Zero-point isotope shift between ⁹Be⁶⁹Ga and ⁹Be⁷¹Ga

The ²Π state of ⁹Be⁶⁹Ga, not rotating and with electron spin ignored, is modelled in cm⁻¹ on the whole line by

H = −6.852973 d²/dx² + V, V = 4297y² + 590y³ − 590y⁴ − 580y⁵, y = 1 − e⁻ˣ < 1.

Here x = 1.8(r − 2.414) for a bond length r in Å, and the reduced mass 7.970077 u gives the kinetic coefficient K = 6.852973. V was fitted to CCSD(T)/def2-TZVPP energies from 2.08 to 3.10 Å (rms error 3 cm⁻¹ about its unrounded minimum) and made to keep a single well outside that range; the rounded numbers define H.

For ⁹Be⁷¹Ga (reduced mass 7.996138 u) V is the same and K = 6.830637. With E(K) the lowest eigenvalue, bound Δ = E(6.852973) − E(6.830637), and the rms spread of r in ⁹Be⁶⁹Ga. All claims are about this model, not about experiment.

Bounds, including derived ones and any figure marked "at least", are rounded outwards (lower ones down, upper ones up). Percentages of Δ come from the printed bounds, and ⟨V⟩ is the printed upper bound less the kinetic energy.

Sturm's theorem gives V ≥ 3706.8(y + 0.00138)² − 0.06, a Morse curve, so at each K used below

E(K) ≥ 1.00138√(3706.8K) − K/4 − 0.06.

This is 157.8 for ⁹Be⁶⁹Ga and 157.5 for ⁹Be⁷¹Ga. The state exp(−px − be⁻ˣ) has kinetic energy Kp/2. For ⁹Be⁶⁹Ga, p = 24.4 and b = 24.8 give 83.6063 and ⟨V⟩ ≈ 85.7752, so E ≤ 169.3815, with energy variance 16.89. For ⁹Be⁷¹Ga, p = 24.4 and b = 24.8 give 83.3338 and ⟨V⟩ ≈ 85.7752, so E ≤ 169.1090, with energy variance 16.55. From V ≥ 3700(y + 0.002)² − 1, the next levels are at least 462.2 and 461.5. Temple's inequality subtracts 16.89/292.82 and 16.55/292.39, leaving the lower bounds 169.3237 and 169.0522.

Subtracting gives −12 ≤ Δ ≤ 12 with the Morse bound, which does not even fix the sign. But H is linear in K, so E(K) is concave, and the slope Δ/0.022336 lies between those of chords reaching a distance h further out on either side, to fictitious masses. Errors in E are then multiplied by 0.022336/h, while curvature costs more as h grows. With h = 3, the Morse formula gives E(9.852973) ≥ 188.8 and E(3.830637) ≥ 118.3, so

(188.8 − 169.3815)/3 ≤ Δ/0.022336 ≤ (169.109 − 118.3)/3, or 0.14 ≤ Δ ≤ 0.38.

The table repeats this with three grades of bound on E, each also calculated at the fictitious masses. The last multiplies the trial state by a sextic in y (5 ms per mass), which gives [169.3668366, 169.3668459] and [169.0941777, 169.0941868] for the two real ones.

Δ from | Morse | Temple | Temple, 7 functions
subtraction | [−12, 12] | [0.21, 0.33] | [0.272649, 0.272669]
h = 3 | [0.14, 0.38] | [0.246, 0.314] | [0.247, 0.314]
h = 1 | [−0.02, 0.53] | [0.261, 0.286] | [0.262, 0.284]
h = 0.3 | [−0.7, 1.2] | [0.264, 0.281] | [0.2694, 0.2761]
h = 0.07 | [−3.5, 4.0] | [0.252, 0.293] | [0.2717, 0.2737]
h = 0.01 | [−26, 27] | [0.14, 0.41] | [0.27230, 0.27302]

With the Morse bound, chords at h = 3 narrow the width from 8800% of Δ to 88%. With Temple's, chords at h = 0.3 narrow the width from 44% of Δ to 6.2%. With 7 functions, subtraction (0.0073% of Δ) beats the best chords (0.26%, at h = 0.01). The table's best ends give 0.272649 ≤ Δ ≤ 0.272669 cm⁻¹. The harmonic rule √4297·(√6.852973 − √6.830637) = 0.27988 is too high by at least 0.0072; less the Morse term 0.022336/4 it is 0.27430, too high by at least 0.0016.

The slope dE/dK is ⟨−d²/dx²⟩. Chords to K = 6.852973 ± 0.007, with 11 functions, put it between 12.1937 and 12.2002, so Heisenberg's inequality gives Var x ≥ 1/(4·12.2002). In the other direction, the sum rule Σₙ(Eₙ − E₀)|x₀ₙ|² = 6.852973 gives Var x ≤ 6.852973/(E₁ − E₀). From V ≥ 3700(y + 0.002)² − 1, E₂ ≥ 753, and Lehmann's method with 10 functions proves E₁ − E₀ ≥ 328.962. Dividing by the scale 1.8 Å⁻¹, the rms spread of r in ⁹Be⁶⁹Ga lies in [7.952, 8.019] pm. A grid solution has 7.985 pm, with 1.7% of the sum rule beyond n = 1 (both uncertified). The harmonic value 7.850 pm is too low by at least 0.10 pm.

Gaps and ratios use the printed bounds unless stated. Intermediate decimals and uncertified values are each rounded from full precision.